A sum of squares for two coupled anharmonic coordinates

A particle in two dimensions has H = −∇² + V with V = 9x⁴ + 2y⁴ + 9xy² (ħ²/2m = 1). E₀ is its lowest energy. Enclose E₀ between a sum of squares and a Gaussian.

Bounds are rounded outwards (lower ones down, upper ones up). Gaps and percentages come from the rounded numbers as printed.

For any real vector field W, H = ΣAᵢ†Aᵢ + U with Aᵢ = ∂ᵢ + Wᵢ and U = V + div W − |W|². So E₀ ≥ min U.

W = (x, y/2) has div W = 3/2 and |W|² = x² + y²/4, so
  U = 9x⁴ + 2y⁴ + 9xy² − x² − y²/4 + 3/2
    = 9(x² − 11y²/36 − 1/9)² + (167/144)(y² + 72x/167 − 278/167)² + (11/2)(xy + 8y/11)² + (131/167)(x + 139/131)² + y²/11 − 1419/524
and E₀ ≥ −1419/524 > −2.71.

W = (2x + 1, y/2) has div W = 5/2 and |W|² = 4x² + y²/4 + 4x + 1, so
  U = 9x⁴ + 2y⁴ + 9xy² − 4x² − y²/4 − 4x + 3/2
    = 9(x² − y²/9 − 4/9)² + (17/9)(y² + 45x/34 − 113/136)² + 2(xy + y)² + (47/68)(x + 21/188)² − 299/188
and E₀ ≥ −299/188 > −1.60.

W = (4y²/3 + 3x, y/3) has div W = 10/3 and |W|² = 16y⁴/9 + 8xy² + 9x² + y²/9, so
  U = 9x⁴ + 2y⁴/9 + xy² − 9x² − y²/9 + 10/3
    = 9(x² − y²/36 − 1/2)² + (31/144)(y² − 2)² + (1/2)(xy + y)² + 2/9
and E₀ ≥ 2/9 > 0.22.

Upper bound. Let ψ² be Gaussian with variances (α, β) and mean (x₀, 0), so that its kinetic energy is 1/(4α) + 1/(4β). Here ⟨V⟩ = 9x₀⁴ + 54x₀²α + 27α² + 6β² + 9x₀β. With α = 1/6, β = 1/3 and x₀ = −1/6, E₀ ≤ (3/2 + 3/4) + (145/144 + 2/3 − 1/2) = 493/144 < 3.43.

So 0.22 ≤ E₀ ≤ 3.43, a gap of 55% of the zero-point energy (5.87). Numerically (uncertified) E₀ ≈ 3.026. On the same scale the lower bounds −2.71, −1.60 and 0.22 miss it by 98%, 79% and 48%, and the upper by 6.9%.